Partition function of an Ising antiferromagnet on the Heawood graph

Spins σ = ±1 on sites a to n have H = −ΣJσσ′ over 21 bonds.
J = −1: ab, af, an, bc, bk, cd, ch, de, dm, ef, ej, fg, gh, gl, hi, ij, in, jk, kl, lm, mn
Bound ln Z at kT = 2.

Bounds are rounded outwards (lower ones down, upper ones up), and the gaps between them come from the printed numbers.

As a trial state, keep only the tree af, bc, bk, cd, ch, ej, fg, gl, ij, jk, kl, lm, mn. Correlations multiply along it, with t = tanh(1/2) = 0.4621, so the other bonds' J⟨σσ⟩ are: ab via fglk, t⁵; an via fglm, t⁵; de via cbkj, t⁵; dm via cbkl, t⁵; ef via jklg, t⁵; gh via lkbc, t⁵; hi via cbkj, t⁵; in via jklm, t⁵. Gibbs–Bogoliubov adds (8t⁵)/T to 14 ln 2 + 13 ln cosh(1/2), so ln Z ≥ 11.349. Retuning the tree's correlations gives 11.633, with kl moving most, to −0.98.

If a random tree contains each bond with probability ρ, then H is the mean of tree models with couplings J/ρ, and convexity bounds ln Z from above. With the two trees
af, bc, bk, cd, ef, ej, gh, gl, hi, ij, jk, lm, mn
ab, an, ch, de, dm, ef, fg, hi, ij, in, jk, kl, mn
equally likely, ln Z ≤ 14 ln 2 + 8 ln cosh(1) + 5 ln cosh(1/2) ≤ 13.775. Over all 50,421 spanning trees, ρ is the effective resistance: 13/21 on every bond. That gives 13.551.

Any n sites can hold Σρ ≤ n − 1, and within that limit the best ρ evens out |J|/ρ. The densest part is the whole graph, with Σ|J| = 21 for 13 tree bonds. So ln Z ≤ 14 ln 2 + 13 ln cosh(21/26) ≤ 13.551, whatever the signs.

Splitting Z by the relative signs of some spins merges them into one, which feels the sum of their fields. Each line bounds one branch's ln Z with its own best ρ, after any constant ΣJσσ′/T among the merged spins.
a = c: field −2b − d − f − h − n; 13 ln 2 + ln cosh(1) + 11 ln cosh(19/22) ≤ 13.1200
a = −c: field d − f + h − n; 13 ln 2 + 11 ln cosh(9/11) + ln cosh(1/2) ≤ 12.4632
a = c = e: field −2b − 2d − 2f − h − j − n; 12 ln 2 + 3 ln cosh(1) + 8 ln cosh(15/16) ≤ 12.716
a = c = −e: field −2b − h + j − n; 12 ln 2 + ln cosh(1) + 8 ln cosh(13/16) + 2 ln cosh(1/2) ≤ 11.385
a = −c = e: field −2f + h − j − n; 12 ln 2 + ln cosh(1) + 8 ln cosh(13/16) + 2 ln cosh(1/2) ≤ 11.385
a = −c = −e: field 2d + h + j − n; 12 ln 2 + ln cosh(1) + 8 ln cosh(13/16) + 2 ln cosh(1/2) ≤ 11.385
a = c = e = i: field −2b − 2d − 2f − 2h − 2j − 2n; 11 ln 2 + 10 ln cosh(21/20) ≤ 12.3484
a = c = e = −i: field −2b − 2d − 2f; 11 ln 2 + 3 ln cosh(1) + 4 ln cosh(3/4) + 3 ln cosh(1/2) ≤ 10.3194
a = c = −e = i: field −2b − 2h − 2n; 11 ln 2 + 3 ln cosh(1) + 4 ln cosh(3/4) + 3 ln cosh(1/2) ≤ 10.3194
a = c = −e = −i: field −2b + 2j; 11 ln 2 + 3 ln cosh(1) + 7 ln cosh(1/2) ≤ 9.7668
a = −c = e = i: field −2f − 2j − 2n; 11 ln 2 + 3 ln cosh(1) + 4 ln cosh(3/4) + 3 ln cosh(1/2) ≤ 10.3194
a = −c = e = −i: field −2f + 2h; 11 ln 2 + 3 ln cosh(1) + 7 ln cosh(1/2) ≤ 9.7668
a = −c = −e = i: field 2d − 2n; 11 ln 2 + 3 ln cosh(1) + 7 ln cosh(1/2) ≤ 9.7668
a = −c = −e = −i: field 2d + 2h + 2j; 11 ln 2 + 3 ln cosh(1) + 4 ln cosh(3/4) + 3 ln cosh(1/2) ≤ 10.3194
The table sums Z over these branches and those of further splits, giving each its own retuned tree for the lower bound. The spins are picked greedily for the upper bound, in an untimed search. Gaps are relative to ln Z − 14 ln 2, which by enumeration is 2.832.
spins merged | ln Z ≥ | ln Z ≤ | gap | time
ac | 12.096 | 13.538 | 51% | 0.1 s
ace | 12.217 | 13.300 | 38% | 0.2 s
acei | 12.368 | 12.910 | 19% | 0.4 s
aceig | 12.433 | 12.883 | 16% | 0.5 s
aceigk | 12.499 | 12.672 | 6.1% | 0.6 s
aceigkm | 12.536 | 12.537 | 0.035% | 0.2 s

Of 28 rings of 6 bonds, none is frustrated. Enumeration gives the levels −21 (×2), −15 (×28), −13 (×42), −11 (×84), … and ln Z = 12.536. Bethe's choice ρ = 1 gives 12.226, which the bounds already show to be too low. At other temperatures, without branching, ln Z is bounded as follows.
T | tree ≥ | exact | reweighted ≤
8 | 9.80 | 9.87 | 9.97
4 | 10.10 | 10.36 | 10.74
1 | 21.71 | 21.74 | 22.20
1/2 | 42.69 | 42.69 | 42.72